Anticommuting sets for the transverse-field Ising model on two triangles that share a side

Each site has a spin ½ with Pauli matrices X, Y, Z, and a string is a product of these. Enclose the lowest eigenvalue E₀ of
  (a) H = 2Z₁Z₂ + 2Z₁Z₃ + 2Z₂Z₃ + 2Z₂Z₄ + 2Z₃Z₄ − 3X₁ − 3X₂ − 3X₃ − 3X₄
  (b) H = −Z₁Z₂ − Z₁Z₃ − Z₂Z₃ − Z₂Z₄ − Z₃Z₄ − 2X₁ − 2X₂ − 2X₃ − 2X₄

Bounds are rounded outwards (lower ones down, upper ones up). Percentages come from the rounded numbers as printed.

(a) Giving each term its own lowest eigenvalue, E₀ ≥ −22. These terms anticommute:
  Z₁Z₂ with X₁, X₂
  Z₁Z₃ with X₁, X₃
  Z₂Z₃ with X₂, X₃
  Z₂Z₄ with X₂, X₄
  Z₃Z₄ with X₃, X₄
A sum Σ aP of mutually anticommuting strings squares to Σ a², so it is at least −√(Σ a²). Splitting the terms into such groups,
  −3X₁ + 2Z₁Z₂ ≥ −√(9 + 4) = −√13
  −3X₂ + 2Z₂Z₃ ≥ −√(9 + 4) = −√13
  −3X₃ + 2Z₁Z₃ ≥ −√(9 + 4) = −√13
  −3X₄ + 2Z₂Z₄ ≥ −√(9 + 4) = −√13
  2Z₃Z₄ ≥ −2
and E₀ ≥ −2 − 4√13 ≥ −16.4223.

Putting a = ⟨P⟩ gives Σ⟨P⟩² ≤ 1 on any such set. These inequalities can be added with weights, even where the sets overlap. The weighted sets
  4 × {Z₁Z₂, X₁}
  1 × {Z₁Z₃, X₁}
  3 × {Z₁Z₃, X₃}
  4 × {Z₂Z₃, X₂}
  1 × {Z₂Z₄, X₂}
  3 × {Z₂Z₄, X₄}
  2 × {Z₃Z₄, X₃}
  2 × {Z₃Z₄, X₄}
add up to 4⟨Z₁Z₂⟩² + 4⟨Z₁Z₃⟩² + 4⟨Z₂Z₃⟩² + 4⟨Z₂Z₄⟩² + 4⟨Z₃Z₄⟩² + 5⟨X₁⟩² + 5⟨X₂⟩² + 5⟨X₃⟩² + 5⟨X₄⟩² ≤ 20. By Cauchy–Schwarz, with each squared coupling divided by its coefficient in that sum,
  ⟨H⟩² ≤ 20·(4/4 + 4/4 + 4/4 + 4/4 + 4/4 + 9/5 + 9/5 + 9/5 + 9/5) = 244,
so E₀ ≥ −2√61 ≥ −15.6205.

For an upper bound, start from the state with X₁ = X₂ = X₃ = X₄ = 1. With c = cos θ and s = sin θ, U = exp(iθG/2) has U†PU = cP + i·sPG if P anticommutes with G. Apply U in turn for
  G = Z₃Y₄, c₁ = 24/25, s₁ = −7/25
  G = Y₁Z₃, c₂ = 24/25, s₂ = −7/25
  G = Y₁Z₂, c₃ = 24/25, s₃ = −7/25
  G = Z₂Y₄, c₄ = 24/25, s₄ = −7/25
Only products of the fixed strings have nonzero means in the starting state, so ⟨Z₁Z₂⟩ = c₂s₃ = −168/625, ⟨Z₁Z₃⟩ = s₂c₃ = −168/625, ⟨Z₂Z₃⟩ = 0, ⟨Z₂Z₄⟩ = c₁s₄ = −168/625, ⟨Z₃Z₄⟩ = s₁c₄ = −168/625, ⟨X₁⟩ = c₂c₃ = 576/625, ⟨X₂⟩ = c₃c₄ = 576/625, ⟨X₃⟩ = c₁c₂ = 576/625, ⟨X₄⟩ = c₁c₄ = 576/625. This gives ⟨H⟩ = 2·(−168/625) + 2·(−168/625) + 2·(−168/625) + 2·(−168/625) − 3·(576/625) − 3·(576/625) − 3·(576/625) − 3·(576/625) = −13.2096.

Hence −15.6205 ≤ E₀ ≤ −13.2096, a gap of 18% of the trial energy's depth below the spectrum's mean (at 0). Numerically (uncertified) E₀ ≈ −13.2354, so the lower bound has 99% of the slack. In the numerical ground state the sets have Σ⟨P⟩² ≈ 0.91, 0.91, 0.92, 0.85, 0.92, 0.91, 0.92, 0.91. Equality in the bound would need, among other things, ⟨Z₂Z₃⟩ ≈ −0.64, ⟨Z₁Z₂⟩ ≈ −0.64 and ⟨Z₁Z₃⟩ ≈ −0.64, where that state has −0.05, −0.26 and −0.26.

(b) Term by term, E₀ ≥ −13. Grouping the terms,
  −2X₁ − Z₁Z₂ ≥ −√(4 + 1) = −√5
  −2X₂ − Z₂Z₃ ≥ −√(4 + 1) = −√5
  −2X₃ − Z₁Z₃ ≥ −√(4 + 1) = −√5
  −2X₄ − Z₂Z₄ ≥ −√(4 + 1) = −√5
  −Z₃Z₄ ≥ −1
and E₀ ≥ −1 − 4√5 ≥ −9.9443.

The weighted sets
  4 × {Z₁Z₂, X₁}
  1 × {Z₁Z₃, X₁}
  3 × {Z₁Z₃, X₃}
  4 × {Z₂Z₃, X₂}
  1 × {Z₂Z₄, X₂}
  3 × {Z₂Z₄, X₄}
  2 × {Z₃Z₄, X₃}
  2 × {Z₃Z₄, X₄}
add up to 4⟨Z₁Z₂⟩² + 4⟨Z₁Z₃⟩² + 4⟨Z₂Z₃⟩² + 4⟨Z₂Z₄⟩² + 4⟨Z₃Z₄⟩² + 5⟨X₁⟩² + 5⟨X₂⟩² + 5⟨X₃⟩² + 5⟨X₄⟩² ≤ 20. By Cauchy–Schwarz,
  ⟨H⟩² ≤ 20·(1/4 + 1/4 + 1/4 + 1/4 + 1/4 + 4/5 + 4/5 + 4/5 + 4/5) = 89,
so E₀ ≥ −√89 ≥ −9.4340.

For an upper bound, start from the state with X₁ = X₂ = X₃ = X₄ = 1. Apply U in turn for
  G = Z₃Y₄, c₁ = 24/25, s₁ = 7/25
  G = Y₂Z₃, c₂ = 24/25, s₂ = 7/25
  G = Y₁Z₃, c₃ = 24/25, s₃ = 7/25
  G = Y₂Z₄, c₄ = 24/25, s₄ = 7/25
Then ⟨Z₁Z₂⟩ = s₂s₃c₄ + s₁c₂s₃s₄ = 37632/390625, ⟨Z₁Z₃⟩ = s₃ = 7/25, ⟨Z₂Z₃⟩ = s₂c₄ + s₁c₂s₄ = 5376/15625, ⟨Z₂Z₄⟩ = s₁s₂c₄ + c₂s₄ = 5376/15625, ⟨Z₃Z₄⟩ = s₁ = 7/25, ⟨X₁⟩ = c₃ = 24/25, ⟨X₂⟩ = c₂c₄ − s₁s₂s₄ = 14057/15625, ⟨X₃⟩ = c₁c₂c₃ = 13824/15625, ⟨X₄⟩ = c₁c₄ = 576/625. This gives ⟨H⟩ = −37632/390625 − 7/25 − 5376/15625 − 5376/15625 − 7/25 − 2·(24/25) − 2·(14057/15625) − 2·(13824/15625) − 2·(576/625) ≤ −8.6764.

Hence −9.4340 ≤ E₀ ≤ −8.6764, a gap of 8.7% of the trial energy's depth below the spectrum's mean (at 0). Numerically E₀ ≈ −8.8570, so the lower bound has 76% of the slack. In the ground state the sets have Σ⟨P⟩² ≈ 0.93, 0.93, 0.85, 0.89, 0.85, 0.93, 0.85, 0.93. Equality in the bound would need, among other things, ⟨Z₁Z₂⟩ ≈ 0.53, ⟨Z₁Z₃⟩ ≈ 0.53 and ⟨Z₂Z₄⟩ ≈ 0.53, where that state has 0.38, 0.38 and 0.38.